Chiral XY chain with a biquadratic coupling in the potential 0.4(1 − cos 2x) + 0.1(1 − cos 3x)

An infinite classical chain has planar spins at angles xᵢ, and H = Σ [W(xᵢ₊₁ − xᵢ) + V(xᵢ)], with W(d) = 1 − cos(d − a) + 0.2(1 − cos 2d) and V(x) = 0.4(1 − cos 2x) + 0.1(1 − cos 3x). Bound the least energy per site, E₀, over all configurations and mean twists, for a = 45°, 65°, 90°, 120°, 140° and 175°.

Bounds are rounded outwards (lower ones down, upper ones up). Gaps come from the printed bounds.

Give the link from x to y the energy W(y − x) + (V(x) + V(y))/2 + u(y) − u(x). For any bounded u the last two terms telescope, so the cheapest link bounds E₀ from below. The symmetry (x, y) → (−y, −x) allows an odd u, so take u = Σ bₘ sin mx, with m = 1 to n. A linear program chooses the bₘ, and interval arithmetic on a refined grid, with a bound on the curvature between its points, proves each minimum. By periodicity only |y − x − a| ≤ π matters.

For a = 45°, the trial state, from a search of periodic ones, has every x = 0°. It gives E₀ ≤ 0.29290, while states with mean steps of 51.4° and 60° lie 103% and 123% higher (such comparisons use unrounded energies, and omit rivals with periods over 7 sites, which can lie closer or slightly lower). With u = 0 a cheapest link runs from about −9° to 9°, and changes sin x by 0.31, which a chain cannot do on average. Percentages are relative to the upper bound.

n | bₘ | lower bound | gap
0 | – | 0.177 | 40%
1 | 0.23 | 0.2387 | 19%
2 | 0.41, 0.15 | 0.29289 | 0.0034%

For a = 65°, the trial state has every x = 0°. It gives E₀ ≤ 0.57739, while states with mean steps of 51.4° and 60° lie 9.4% and 12% higher. With u = 0 a cheapest link runs from about −14° to 14°, and changes sin x by 0.48.

n | bₘ | lower bound | gap
0 | – | 0.361 | 37%
1 | 0.12 | 0.415 | 28%
2 | 0.282, 0.207 | 0.5652 | 2.1%
3 | 0.2125, 0.2124, 0.0277 | 0.56804 | 1.6%
5 | not listed | 0.57734 | 0.0087%

For a = 90°, the trial state takes x = 17.7°, 149.1°, 210.9°, 342.3° and repeats 360° further on, a mean step of 90°. It gives E₀ ≤ 0.69365, while states with mean steps of 102.9° and 72° lie 2.4% and 5.5% higher. With u = 0 a cheapest link runs from about −20° to 20°, and changes sin x by 0.68. A step is skipped if the linear program's unrounded optimum gains under 0.1% on the step before.

n | bₘ | lower bound | gap
0 | – | 0.6659 | 4.0%
1 | 0.042 | 0.69184 | 0.26%
2 | – | gains under 0.1% | –
3 | 0.0902, 0.0041, −0.0217 | 0.69324 | 0.059%

For a = 120°, the trial state takes x = 11.9°, 180°, 348.1°, 495.1°, 584.9° and repeats 720° further on, a mean step of 144°. It gives E₀ ≤ 0.57031, while states with mean steps of 154.3° and 180° lie 0.81% and 5.2% higher. With u = 0 a cheapest link runs from about 7° to 157°, and changes sin x by 0.27.

n | bₘ | lower bound | gap
0 | – | 0.372 | 35%
1 | 0.1 | 0.386 | 32%
2 | −0.05, −0.24 | 0.5337 | 6.4%
3 | −0.082, −0.232, 0.042 | 0.5523 | 3.2%
5 | not listed | 0.56959 | 0.13%

For a = 140°, the trial state takes x = 0°, 180° and repeats 360° further on, a mean step of 180°. It gives E₀ ≤ 0.33396, while states with mean steps of 154.3° and 144° lie 32% and 46% higher. With u = 0 a cheapest link runs from about 4° to 165°, and changes sin x by 0.19.

n | bₘ | lower bound | gap
0 | – | 0.223 | 33%
1 | 0.07 | 0.230 | 31%
2 | 0, −0.32 | 0.33395 | 0.0030%

For a = 175°, the trial state takes x = 0°, 180° and repeats 360° further on, a mean step of 180°. It gives E₀ ≤ 0.10381, while states with mean steps of 154.3° and 144° lie 259% and 363% higher. With u = 0 a cheapest link runs from about 1° to 178°.

n | bₘ | lower bound | gap
0 | – | 0.10197 | 1.8%
1 | 0.01 | 0.10207 | 1.7%
2 | 0, −0.04 | 0.10379 | 0.019%

The lower bounds took 4 s.